Two biased qubits with antisymmetric exchange, and one mode with anisotropic coupling

With Pauli matrices X, Y, Z and an untruncated oscillator a, in units of a's quantum,
H = 0.25(X₁ + X₂) + 1.5(Z₁ + Z₂) − 0.25(X₁Z₂ − Z₁X₂) + a†a + [(0.8X₁ + 0.4iY₁)a† + h.c.].
Bound the ground energy E from below, by sums of squares and by constraints on the ground state's moments.

Bounds are rounded outwards (lower ones down, upper ones up). Gaps and percentages come from the printed numbers, unless stated otherwise.

H is real. A Ritz state with up to 8 quanta gives E ≤ −3.47124885, which is S ≈ 0.389 below the uncoupled level at −3.082. Dropping the square A†A with A = 0.8X₁ + 0.4iY₁ + a leaves −0.8 + 0.25(X₁ + X₂) + 2.14Z₁ + 1.5Z₂ − 0.25(X₁Z₂ − Z₁X₂), so E ≥ −4.4981, a gap of 2.6 S.

Any other squares A†A may be dropped too, if what remains acts on the qubits alone. Letting A combine a, a† and qubit operators of the same symmetry gives −3.5273, closing 95% of that gap. Further terms in A, the best pair first, with the runners-up in brackets:
Z₁a and Z₁a†: −3.4788, 99% closed (in their place, the pair with Z₁Z₂a would reach about −3.4789 and that with X₁a −3.5141).
X₁a and X₁a†: −3.47211, 99.9% closed (in their place, the pair with iY₁a would reach about −3.47211 and that with X₁Z₂a −3.47214).

Pruned and rounded, such a certificate is H = R + Σ Qᵢⱼvᵢ†vⱼ, with Q positive semidefinite and given by its lower triangle:
v = (X₁, iY₁, Z₁Z₂, a, a†, Z₁a, Z₁a†),
Q = [0.79; −0.78, 0.94; 0.21, −0.25, 0.13; 0.18, 0.03, −0.09, 0.46; 0.22, −0.25, 0.09, −0.02, 0.08; −0.05, 0.21, 0.06, 0.05, 0, 0.41; −0.17, 0.19, −0.06, 0, −0.05, 0.02, 0.05].
Expanding reproduces H's terms with oscillators, here up to adjoints:
X₁a: 0.18 + 0.22 + 0.21 + 0.19 = 0.8
iY₁a: 0.05 − 0.17 − 0.03 − 0.25 = −0.4
a†a: 0.46 + 0.08 + 0.41 + 0.05 = 1
Z₂a: 0.06 − 0.06 = 0
Z₁Z₂a: −0.09 + 0.09 = 0
a²: −0.02 + 0.02 = 0
Z₁a†a: 2·0.05 − 2·0.05 = 0
What remains is R = −1.99 + 0.25(X₁ + X₂) + 0.04Z₁ + 1.5Z₂ + 0.25(X₁Z₂ + Z₁X₂), whose lowest eigenvalue gives E ≥ −3.534. This short version closes 94% of the first gap.

Allowing every A that is linear in the oscillator is the same as minimizing ⟨H⟩ over moments of degree 2 with all ⟨A†A⟩ ≥ 0, and gives −3.47209. An eigenstate also has ⟨[H, O]⟩ = 0, which that optimum violates. Of the most violated cases, these four gain most, with shares from unrounded bounds:
[H, X₁Z₂a] = −0.8Z₂ + 0.4Z₁Z₂ − 0.5iX₁Y₂a − X₁Z₂a + 3iY₁Z₂a − 0.8(Z₁Z₂a² − Z₁Z₂a†a) has the mean −0.014. Imposed alone, it closes 6.6% of what is left.
[H, X₁a] = −0.8 + 0.4Z₁ − X₁a + 3iY₁a + 0.5iY₁X₂a − 0.8(Z₁a² − Z₁a†a) has the mean 0.014. Imposed alone, it closes 6.2% of what is left.
[H, X₂a²] = −1.6X₁X₂a − 0.8iY₁X₂a − 2X₂a² + 3iY₂a² − 0.5iX₁Y₂a² has the mean −0.012. Imposed alone, it closes 3.7% of what is left.
[H, iY₁Z₂a] = 0.4Z₂ − 0.8Z₁Z₂ + 0.5Z₁a + 3X₁Z₂a + 0.5(Y₁Y₂a − Z₁Z₂a) − iY₁Z₂a − 1.6(Z₁Z₂a² + Z₁Z₂a†a) has the mean −0.017. Imposed alone, it closes 3.1% of what is left.
A ground state has ⟨O†[H, O]⟩ ≥ 0 as well, since O cannot lower its energy. One case limits the fourth moment:
O = a²: ⟨1.6X₁a†²a + 0.8iY₁a†²a + 2a†²a²⟩ ≤ 0.

In the table O runs over the products whose commutator fits the degree, and ⟨Oᵢ†[H, Oⱼ]⟩ is a positive matrix. A row keeps the bound from a subset of its constraints if that came out higher.
constraints | moments | lower bound | gap/S | time
degree 2: squares | 51 | −3.47209 | 0.0022 | 10 ms
and [H, O] | 51 | −3.47148 | 5.9e-4 | 10 ms
and O†[H, O] | 51 | −3.47124900 | 3.9e-7 | 50 ms
degree 4: squares alone | 125 | −3.47209 | 0.0022 | 50 ms
and O†[H, O] for O = a² | 125 | −3.471288 | 1.0e-4 | 40 ms
and [H, O] | 125 | −3.471261 | 3.1e-5 | 60 ms
and O†[H, O] | 125 | −3.47124900* | 3.9e-7 | 0.3 s
*Proved, but the solver was too inaccurate to tell whether these constraints give more.
Squares of degree 4 alone gain nothing, as their quartic terms cannot cancel. The solver's residuals are bounded with the ground state's ‖aᵏψ‖ ≤ 1.2ᵏ, which follows from taking those powers for O. Maximizing ⟨H⟩ under the last row's constraints gives E ≤ −3.4712486 with no trial state.

With ⟨H⟩ held below the Ritz bound, the sixth row encloses these moments of the equal mixture of ground states:
moment | first row's optimum (uncertified) | proved
⟨X₁⟩ | −0.451 | [−0.4531, −0.4529]
⟨Z₁⟩ | −0.763 | [−0.7635, −0.7634]
⟨X₂⟩ | −0.033 | [−0.0325, −0.0324]
⟨Z₂⟩ | −0.999 | [−0.9986, −0.9985]
⟨X₁Z₂⟩ | 0.450 | [0.4522, 0.4524]
⟨Z₁X₂⟩ | −0.002 | [−0.0019, −0.0018]
⟨X₁a⟩ | −0.396 | [−0.3930, −0.3929]
⟨iY₁a⟩ | 0.204 | [0.2043, 0.2044]
⟨a²⟩ | 0.236 | [0.2326, 0.2327]